Charge transfer with three strictly correlated electrons on 11 sites of a body-centred cubic lattice

A finite lattice model has three electrons, at most one per site. With coordinates in units of 1/√3, the sites are A (2,2,0), B (1,1,1), C (1,3,1), D (3,3,1), E (2,0,2), F (0,2,2), G (2,2,2), H (2,4,2), J (1,1,3), K (1,3,3), L (2,2,4). The Coulomb pair energy 60/r is rounded to w = 60, 52, 37, 31, 30, 26 at squared distances r² = 1, 4/3, 8/3, 11/3, 4, 16/3. For 0 ≤ x ≤ 0.6 the mean occupations are ρ = A 0.6 − x, B x, C 0.3, D 0.3, E 0.2, F 0.3, G 0.4, H 0.2, J 0.1, K 0.4, L 0.2. A plan is a mixture of configurations (lists of occupied sites) with these means, and V(x) is the least mean repulsion of any plan.

The pair energies are
   B  C  D  E  F  G  H  J  K  L
A 60 60 60 37 37 52 37 31 31 26
B    52 37 60 60 60 31 52 37 31
C       52 31 60 60 60 37 52 31
D          31 31 60 60 30 37 31
E             37 52 26 60 31 37
F                52 37 60 60 37
G                   52 60 60 52
H                      31 60 37
J                         52 60
K                            60

Lower bounds. For a potential u on the sites, let c be the least of repulsion minus summed u over the 165 configurations. Averaging over a plan gives V(x) ≥ c + Σ u_i ρ_i(x), a line of slope u_B − u_A. Each u below is optimal at the stated x, and a configuration that attains c is in brackets.
1. At x = 0, u = (15, 12, 30, 15, 0, 14, 44, 14, 2, 16, 1) has c = 99 − 31 = 68 (AEK) and Σuρ = 53.9 − 3x, so V ≥ 121.9 − 3x.
2. At x = 0.6, u = (3, 18, 18, 0, 3, 16, 46, 3, 17, 17, 2) has c = 99 − 23 = 76 (AEK) and Σuρ = 40.5 + 15x, so V ≥ 116.5 + 15x.
3. Lines 1 and 2 cross at x = 0.3, where u = (3, 17, 18, 0, 2, 15, 46, 3, 16, 17, 2) has c = 99 − 22 = 77 (AEK) and Σuρ = 39.9 + 14x, so V ≥ 116.9 + 14x.
4. Lines 1 and 3 cross at x ≈ 0.29, where u = (14, 12, 29, 14, 0, 14, 44, 14, 2, 16, 1) has c = 99 − 30 = 69 (AEK) and Σuρ = 52.7 − 2x, so V ≥ 121.7 − 2x.

Upper bounds. At both ends, and wherever the highest line changes, a plan attains it:
x = 0: 0.2 AFG + 0.2 AGK + 0.2 CDL + 0.1 AFH + 0.1 AHJ + 0.1 CEK + 0.1 DEK costs 0.2·141 + 0.2·143 + 0.2·114 + 0.1·111 + 0.1·99 + 0.1·114 + 0.1·99 = 121.9.
Lines 1 and 4, x = 0.2: 0.2 AFG + 0.2 BDK + 0.2 CGL + 0.1 AFH + 0.1 AHJ + 0.1 CEK + 0.1 DEK costs 0.2·141 + 0.2·111 + 0.2·143 + 0.1·111 + 0.1·99 + 0.1·114 + 0.1·99 = 121.3.
Lines 4 and 3, x = 4.8/16 = 0.3: 0.3 BDK + 0.2 AFG + 0.1 AHJ + 0.1 CEK + 0.1 CEL + 0.1 CGL + 0.1 FGH costs 0.3·111 + 0.2·141 + 0.1·99 + 0.1·114 + 0.1·99 + 0.1·143 + 0.1·141 = 121.1.
Lines 3 and 2, x = 0.4: 0.3 BDK + 0.2 AFG + 0.1 BHL + 0.1 CEK + 0.1 CEL + 0.1 CGJ + 0.1 FGH costs 0.3·111 + 0.2·141 + 0.1·99 + 0.1·114 + 0.1·99 + 0.1·157 + 0.1·141 = 122.5.
x = 0.6: 0.3 BDK + 0.2 BCL + 0.15 EFG + 0.15 FGH + 0.05 BGK + 0.05 BHJ + 0.05 CEK + 0.05 CGJ costs 0.3·111 + 0.2·114 + 0.15·141 + 0.15·141 + 0.05·157 + 0.05·114 + 0.05·114 + 0.05·157 = 125.5.
Mixing neighbouring plans attains it in between, so V is exact throughout. Its greatest sag below its end-to-end chord is 2.6, and relative to that the largest gap was 3.8% with 2 lines and 3.6% with 3.

At a kink two potentials are optimal, so their difference stops a combination of counts n from fluctuating:
x | slope | in every optimal plan
0.2 | −3 → −2 | n(ACD) = 1
0.3 | −2 → 14 | 25n(J) + 16n(B) + 13n(EG) + 12n(FKL) − 3n(D) = 25, and also n(BEGJ) = 1
0.4 | 14 → 15 | n(BEFJ) = 1
For any bias b between −2 and 14, V(x) − bx is least at x = 0.3.